Closed-walk bounds for the Γ-matrix Kitaev model on a 1/4-depleted simple cubic lattice, K = (1, 1, 1, 1)

Spins 3/2, each with five anticommuting Hermitian matrices Γ that square to 1, sit on an infinite simple cubic lattice with 1/4 of its sites removed. Its 3D cell has six sites (A1, A2, B1, B2, C1, C2), and C1(−1,0,0) is C1 shifted by (−1,0,0) cells. Each cell's twelve bonds form four symmetry classes:
class 1, K₁ = 1: A1–C1, A1–C1(−1,0,0), A2–C2, A2–C2(1,0,0) (making chains)
class 2, K₂ = 1: A1–B2, A1–B2(0,−1,0), A2–B1, A2–B1(0,1,0) (making chains)
class 3, K₃ = 1: A1–B1, A2–B2 (making dimers)
class 4, K₄ = 1: B1–C1(0,0,1), B2–C2(0,0,−1) (making dimers)
A site uses a different Γ for each of its bonds in H = Σ K ΓᵢΓⱼ. Bound the ground-state energy per site, e, without assuming a flux sector.

Bounds are rounded outwards (lower ones down, upper ones up), and any percentage after “over” down. Gaps come from the printed bounds.

Kitaev's mapping turns H into free Majorana fermions with conserved bond signs uᵢⱼ = −uⱼᵢ = ±1. For the best signs, e = −⟨|ε|⟩/2, averaged over the eigenvalues ε of Mᵢⱼ = iKuᵢⱼ. Row sums show |ε| ≤ 5. The moments μₙ = ⟨εⁿ⟩ count closed walks, and odd loops cancel against their reverses. Let w₁, w₂, w₃ be the mean product of iu around these loops, from −1 (π flux) to 1:
w₁: A1–B1–A2–B2, two squares a cell
w₂: A1–B2–C2(0,0,−1)–A2(0,0,−1)–B1(0,0,−1)–C1, four hexagons a cell
w₃: A1–B2–A2–B1–A2(0,−1,0)–B2(0,−1,0), two hexagons a cell
With ΣK² = 5 at A1, 4 at B1 and 3 at C1,
  μ₂ = 4
  μ₄ = 88/3 + (8/3)w₁
  μ₆ = 256 + 56w₁ + 8w₂ + 4w₃
  μ₈ = 7304/3 + (2608/3)w₁ + 192w₂ + (352/3)w₃ + 80v
where −1 ≤ v ≤ 1 averages the 30 further loops a cell that 8 steps can trace.

Cauchy–Schwarz gives e ≥ −√μ₂/2 ≥ −1.0000. An even polynomial that touches t = |ε| from above at 1 and 3 uses more:
  171 + 235t² − 23t⁴ + t⁶ − 384t = (t − 1)²(t − 3)²(19 + 8t + t²) ≥ 0.
Averaging gives 384⟨|ε|⟩ ≤ 2077/3 − (16/3)w₁ + 8w₂ + 4w₃, which is at most 2129/3, at w₁ = −1, w₂ = 1 and w₃ = 1. So e ≥ −2129/2304 > −0.9241.

For a trial sector, take u = 1 along each bond as listed, but −1 on A2–C2(1,0,0), A2–B2, A1(0,0,1)–C1(0,0,1), A2(0,0,1)–B2(0,0,1) and B1(0,0,1)–C1(0,0,2), repeated by (1,0,2), (1,0,0) and (0,1,0). Then w₁ = −1, w₂ = 1 and w₃ = 1, and this sector has μ₄ = 80/3 and μ₆ = 212. Hölder's inequality gives e ≤ −√(μ₂³/μ₄)/2 ≤ −0.7745, and polynomials under |ε| of degree 8, 12 and 32 give −0.8399, −0.8659 and −0.8874. An uncertified band sum is −0.8907.

Any even polynomial above |ε| on [0, 5] bounds e from below once every loop is given its worst flux. A linear program picks one of each degree, and Sturm's theorem checks it. An entry keeps the bound of an earlier polynomial, of the same or a lower degree, where that is higher. The last two columns describe the uncertified optimum, and like the gap they use the loop relations.
degree | loop types | e ≥ | with loop relations | relative gap to −0.8874 | touches at t | w₁, w₂, w₃
2 | 0 | −1.0000 | −1.0000 | 13% | 2.0 | –
4 | 1 | −0.9714 | −0.9714 | 9.5% | 1.9, 5.0 | −1
6 | 3 | −0.9185 | −0.9185 | 3.5% | 1.2, 2.9 | −1, 1, 1
8 | 11 | −0.9169 | −0.9138 | 3.0% | 1.2, 2.8, 5.0 | −1, 1, 1
10 | 34 | −0.9151 | −0.9009 | 1.5% | 0.9, 2.3, 3.2 | −1, 1, 1
12 | 165 | −0.9151 | −0.8999 | 1.4% | 0.8, 2.3, 3.2, 5.0 | −1, 1, 1
The 4544 loop relations at degree 12 are among the linear inequalities that follow when two loops' signs fix that of a third.

The best lower bound is the table's entry for degree 12 with loop relations, from a separate polynomial that isn't printed. So −0.8999 ≤ e ≤ −0.8874. At degree 12 with the loop relations, w₁ ≥ 0.18 would force e ≥ −0.8872, so over 41% of those squares have π flux; and w₂ ≤ −0.45 would force e ≥ −0.8872, so over 27% of those hexagons have zero flux. The 0.0125 between the bounds is too wide for this energy argument to fix the sign of w₁, w₂ or w₃.